LiHe₃⁸⁺ as an irregular planar cluster: a lower bound from the local energy of a combination of Slater functions

An electron moves around these fixed nuclei, with positions (x, y, z) in bohr:
  1: charge 3 at (−0.25, 0.04, 0)
  2: charge 2 at (−0.01, −0.21, 0)
  3: charge 2 at (0.32, 0.18, 0)
  4: charge 2 at (0.51, −0.13, 0)
E is the ground-state energy. In atomic units, without the constant repulsion between the nuclei, H = −∇²/2 + V, where V is the sum over the nuclei of −(charge)/(distance from the nucleus). Write Δ for ∇².
A variational calculation with many Gaussians gives E ≈ −17.13 (computed). The task is to prove a lower bound without a basis set.

Terms that are alike share a coefficient, and are written as sums:
  Σ is over all the nuclei
  Σ_A is over nucleus 1
  Σ_B is over nucleus 2
  Σ_C is over nucleus 3
  Σ_K is over the pair (1, 2), 0.35 apart
  Σ_M is over the pair (2, 3), 0.51 apart
  Σ_N is over the pair (2, 4), 0.53 apart
  Σ_O is over the pair (1, 3), 0.59 apart
Inside a sum, a is the electron's distance from the first nucleus and b from the second. So |∇a| = 1 and Δa = 2/a, and c = ∇a·∇b is the cosine of the angle between the directions to the two nuclei. Also r² = x² + y² + z².

For a positive function P, which may have cusps but no kink across a surface, the local energy of φ = P is
  W = Hφ/φ = V − ΔP/(2P).
For any state ψ, integration by parts gives ⟨ψ|H − W|ψ⟩ = ∫|∇ψ − ψ∇φ/φ|²/2 ≥ 0, so E ≥ inf W (Barta's inequality). If P is a linear combination of fixed functions, W ≥ a given bound is one linear constraint on the coefficients for each point, so the best bound comes from linear programs, and needs no integrals. Only a few constraints are active. Adding a multiple of f to P changes W at the rate ((V − W)f − Δf/2)/P. The sum of these rates, weighted by the active constraints' Lagrange multipliers, is the rate at which the best bound starts to change, so it gives the coefficient's sign. The exception is an f that outgrows P far away, as a negative coefficient would then make P negative. Limits are for ε → 0⁺. Where W diverges, the constraint is that its leading coefficient is not negative, and the rates are those of that coefficient. The rates use the printed coefficients. Multipliers and optimized values are only computed. The multipliers add up to 1, apart from those where W diverges, and negligible ones are left out. “Proved” means that P > 0 and W ≥ the bound were verified for all configurations by interval arithmetic on boxes, with 1/r as a coordinate far away, and with each pole bounded through its coefficient. Proved bounds are rounded down, and the gaps and their percentages come from the bounds and E as printed.

Far away, W tends to −k²/2 if P falls off as exp(−kr), so the bound can only approach E if k ≤ √(−2E) ≈ 5.85. Start with equal orbitals on all the nuclei, P = Σ(exp(−5.4a)). At a nucleus, W has a pole with coefficient 5.4/P minus the charge. For one nucleus of each kind:
  nucleus 1: P ≈ 1.211, coefficient 1.459
  nucleus 2: P ≈ 1.276, coefficient 2.232
  nucleus 3: P ≈ 1.246, coefficient 2.334
  nucleus 4: P ≈ 1.214, coefficient 2.448
No pole is negative, and E ≥ −24.8 is proved, which leaves a gap of 7.7 to the computed E. W is lowest at (0.04, 0.05, 0), 0.26 from nucleus 2, which is constraint (1).

Each new term comes from a scan of simple ones, with exponents and constants sized from the variational calculation. Every candidate in turn is added, with all the coefficients roughly optimized, and is set aside if that fails or makes them very large. One of the rest is picked by how close its bound comes to the computed E, with a penalty for a long formula. The other candidates shown are sampled afterwards, favouring those that gain, but leaving out any that beat it or nearly tie. Pairs of the candidates shown are tried too, though some may be skipped. A pair is kept only if it looks clearly better than those tried that include the term picked and have no tiny coefficient. The search also tries dropping a term that it added earlier. These tries are reported only when they are adopted.

Round 1. About 180 candidates are tried for a term βf, including these:
  f = exp(−10√(0.1 + r²)), Δf = (100r²/(0.1 + r²) + 10r²/((0.1 + r²)√(0.1 + r²)) − 30/√(0.1 + r²)) exp(−10√(0.1 + r²)).
  f = Σ_C(a³ exp(−5.4a)), Δf = Σ_C((12a − 43.2a² + 29.16a³) exp(−5.4a)). It outgrows P far away, so β ≥ 0.
  f = Σ_O(b² exp(−5.4a)), Δf = Σ_O((6 − 10.8b²/a + 29.16b² − 21.6bc) exp(−5.4a)). It outgrows P far away, so β ≥ 0.
  f = Σ_A(a³ exp(−5.4a)), Δf = Σ_A((12a − 43.2a² + 29.16a³) exp(−5.4a)). It outgrows P far away, so β ≥ 0.
  f = Σ_K(ab exp(−5a − 5b)), Δf = Σ_K((2a/b + 2b/a − 10a(2 + c) − 10b(2 + c) + 2c + 50ab(1 + c)) exp(−5a − 5b)).
  f = exp(−10√(0.3 + r²)), Δf = (100r²/(0.3 + r²) + 10r²/((0.3 + r²)√(0.3 + r²)) − 30/√(0.3 + r²)) exp(−10√(0.3 + r²)).
  f = Σ_M((a − b)² exp(−2.7a − 2.7b)), Δf = Σ_M((4(a − b)/a − 5.4(a − b)²/a − 4(a − b)/b − 5.4(a − b)²/b + 4(1 − c) + 14.58(1 + c)(a − b)²) exp(−2.7a − 2.7b)).
With all the coefficients optimized again:
  f | rate at (1) | best β | bound
  exp(−10√(0.1 + r²)) | 2.3 | 11 | −22.5
  Σ_C(a³ exp(−5.4a)) | −0.088 | no gain (meaning under about 1% of what is left to gain)
  Σ_O(b² exp(−5.4a)) | −1.8 | no gain
  Σ_A(a³ exp(−5.4a)) | −0.11 | no gain
  Σ_K(ab exp(−5a − 5b)) | 0.12 | 27 | −23.0
  exp(−10√(0.3 + r²)) | 0.13 | 110 | −21.3
  Σ_M((a − b)² exp(−2.7a − 2.7b)) | −0.94 | −4.5 | −22.5
Keep exp(−10√(0.3 + r²)), so that P = Σ(exp(−5.4a)) + β exp(−10√(0.3 + r²)).
With β = 110, E ≥ −21.3 is proved, which leaves a gap of 4.2.
At the optimum, the active constraints are:
  (1) (0.3, −0.07, 0), 0.22 from nucleus 4: multiplier 0.69
  (2) (0.05, 0.05, 0.66), 0.71 from nucleus 2: multiplier 0.31

Round 2. About 180 candidates are tried for a term γf, including these:
  f = Σ_M((a − b)² exp(−2.7a − 2.7b)).
  f = y² exp(−5.4√(0.1 + r²))/(0.1 + r²), Δf = (2/(0.1 + r²) − 37.8y²/((0.1 + r²)√(0.1 + r²)) − 14y²/(0.1 + r²)² + 29.16r²y²/(0.1 + r²)² + 27r²y²/((0.1 + r²)²√(0.1 + r²)) + 8r²y²/(0.1 + r²)³) exp(−5.4√(0.1 + r²)).
  f = Σ_M((b − a) exp(−5.4b)), Δf = Σ_M((−2/a + 2/b − 10.8(b − a)/b + 10.8(c − 1) + 29.16(b − a)) exp(−5.4b)).
  f = Σ_O(a exp(−5.4b)), Δf = Σ_O((2/a − 10.8a/b + 29.16a − 10.8c) exp(−5.4b)). It outgrows P far away, so γ ≥ 0.
With all the coefficients optimized again:
  f | rates at (1), (2) | weighted sum | best γ | bound
  Σ_M((a − b)² exp(−2.7a − 2.7b)) | −0.56, −0.11 | −0.42 | −3.9 | −20.26
  y² exp(−5.4√(0.1 + r²))/(0.1 + r²) | −0.39, −0.36 | −0.38 | −0.28 | −21.17
  Σ_M((b − a) exp(−5.4b)) | 1.8, 0.30 | 1.3 | 0.93 | −20.34
  Σ_O(a exp(−5.4b)) | −0.32, 0.79 | 0.024 | no gain
Keep Σ_M((a − b)² exp(−2.7a − 2.7b)), so that P = Σ(exp(−5.4a)) + β exp(−10√(0.3 + r²)) + γ Σ_M((a − b)² exp(−2.7a − 2.7b)).
With γ = −4 and β = 70, E ≥ −20.4 is proved, which leaves a gap of 3.3.
At the optimum, the active constraints are:
  (1) (−0.02, −0.15, 0.62), 0.62 from nucleus 2: multiplier 0.5
  (2) (−0.15, −0.09, 0), 0.16 from nucleus 1: multiplier 0.5

Round 3. So far k = 5.4. Try other values in P = Σ(exp(−ka)) + β exp(−10√(0.3 + r²)) + γ Σ_M((a − b)² exp(−0.5ka − 0.5kb)), optimizing the coefficients for each:
  k = 4.2: −23.24
  k = 4.6: −21.52
  k = 5: −20.34
  k = 5.4: −20.26
  k = 5.5: −20.43
  k = 5.8: −21.10
So k stays at 5.4.

Round 4. About 180 candidates are tried for a term δf, including these:
  f = Σ_M(exp(−2.7a − 5.4b)), Δf = Σ_M((−5.4/a − 10.8/b + 7.29(5 + 4c)) exp(−2.7a − 5.4b)).
  f = Σ_O(exp(−2.7a − 2.7b)), Δf = Σ_O((−5.4/a − 5.4/b + 14.58(1 + c)) exp(−2.7a − 2.7b)).
  f = Σ_K((a + b)² exp(−2.7a − 2.7b)), Δf = Σ_K((4(a + b)/a − 5.4(a + b)²/a + 4(a + b)/b − 5.4(a + b)²/b + 4(1 + c) − 21.6(1 + c)(a + b) + 14.58(1 + c)(a + b)²) exp(−2.7a − 2.7b)). It outgrows P far away, so δ ≥ 0.
  f = Σ_N(exp(−2.7a − 2.7b)/(a + b)), Δf = Σ_N((−5.4/(a(a + b)) − 5.4/(b(a + b)) + 14.58(1 + c)/(a + b) − 2/(a(a + b)²) − 2/(b(a + b)²) + 10.8(1 + c)/(a + b)² + 4(1 + c)/(a + b)³) exp(−2.7a − 2.7b)).
  f = Σ_K((a − b) exp(−5.4a)), Δf = Σ_K((2/a − 10.8(a − b)/a − 2/b + 10.8(c − 1) + 29.16(a − b)) exp(−5.4a)).
  f = Σ_C(exp(−5.4a)/(1 + a)), Δf = Σ_C((−10.8/(a(1 + a)) + 29.16/(1 + a) − 2/(a(1 + a)²) + 10.8/(1 + a)² + 2/(1 + a)³) exp(−5.4a)).
With all the coefficients optimized again:
  f | rates at (1), (2) | weighted sum | best δ | bound
  Σ_M(exp(−2.7a − 5.4b)) | −0.29, −0.45 | −0.37 | −0.31 | −20.1
  Σ_O(exp(−2.7a − 2.7b)) | 0.52, −0.061 | 0.23 | 0.77 | −20.2
  Σ_K((a + b)² exp(−2.7a − 2.7b)) | 5.4, −2.4 | 1.5 | 0.16 | −20.1
  Σ_N(exp(−2.7a − 2.7b)/(a + b)) | −0.57, −2.2 | −1.4 | −0.042 | −20.2
  Σ_K((a − b) exp(−5.4a)) | 0.23, 4.0 | 2.1 | 0.53 | −19.7
  Σ_C(exp(−5.4a)/(1 + a)) | −0.22, −0.78 | −0.5 | −0.23 | −20.1
Keep Σ_K((a − b) exp(−5.4a)), so that P = Σ(exp(−5.4a)) + β exp(−10√(0.3 + r²)) + γ Σ_M((a − b)² exp(−2.7a − 2.7b)) + δ Σ_K((a − b) exp(−5.4a)).
With δ = 0.5, γ = −5 and β = 20, E ≥ −19.8 is proved, which leaves a gap of 2.7.

Round 5. About 180 candidates are tried for a term ηf, including these:
  f = Σ_A(a² exp(−5.4a)), Δf = Σ_A((6 − 32.4a + 29.16a²) exp(−5.4a)). It outgrows P far away, so η ≥ 0.
  f = Σ_M((a + b) exp(−2.7a − 2.7b)), Δf = Σ_M((2/a − 5.4(a + b)/a + 2/b − 5.4(a + b)/b − 10.8(1 + c) + 14.58(1 + c)(a + b)) exp(−2.7a − 2.7b)). It outgrows P far away, so η ≥ 0.
  f = Σ_B(exp(−5.4a)/(0.3 + a)), Δf = Σ_B((−10.8/(a(0.3 + a)) + 29.16/(0.3 + a) − 2/(a(0.3 + a)²) + 10.8/(0.3 + a)² + 2/(0.3 + a)³) exp(−5.4a)).
  f = y² exp(−10√(0.1 + r²)), Δf = (2 + 100r²y²/(0.1 + r²) + 10r²y²/((0.1 + r²)√(0.1 + r²)) − 70y²/√(0.1 + r²)) exp(−10√(0.1 + r²)).
  f = x² exp(−5.4√(0.3 + r²))/(0.3 + r²), Δf = (2/(0.3 + r²) − 37.8x²/((0.3 + r²)√(0.3 + r²)) − 14x²/(0.3 + r²)² + 29.16r²x²/(0.3 + r²)² + 27r²x²/((0.3 + r²)²√(0.3 + r²)) + 8r²x²/(0.3 + r²)³) exp(−5.4√(0.3 + r²)).
  f = Σ_K(exp(−2.7a − 2.7b)), Δf = Σ_K((−5.4/a − 5.4/b + 14.58(1 + c)) exp(−2.7a − 2.7b)).
With all the coefficients optimized again:
  f | best η | bound
  Σ_A(a² exp(−5.4a)) | 1.7 | −19.61
  Σ_M((a + b) exp(−2.7a − 2.7b)) | 0.59 | −19.14
  Σ_B(exp(−5.4a)/(0.3 + a)) | −0.062 | −19.57
  y² exp(−10√(0.1 + r²)) | 13 | −19.33
  x² exp(−5.4√(0.3 + r²))/(0.3 + r²) | no gain
  Σ_K(exp(−2.7a − 2.7b)) | −0.32 | −19.59
Keep Σ_M((a + b) exp(−2.7a − 2.7b)), so that P = Σ(exp(−5.4a)) + β exp(−10√(0.3 + r²)) + γ Σ_M((a − b)² exp(−2.7a − 2.7b)) + δ Σ_K((a − b) exp(−5.4a)) + η Σ_M((a + b) exp(−2.7a − 2.7b)).
With η = 0.6, δ = 0.6, γ = −5 and β = 24, E ≥ −19.2 is proved, which leaves a gap of 2.1.

In all, P = Σ(exp(−5.4a)) + 24 exp(−10√(0.3 + r²)) − 5 Σ_M((a − b)² exp(−2.7a − 2.7b)) + 0.6 Σ_K((a − b) exp(−5.4a)) + 0.6 Σ_M((a + b) exp(−2.7a − 2.7b))
gives E ≥ −19.2. The gap is 12% of the binding energy, −E.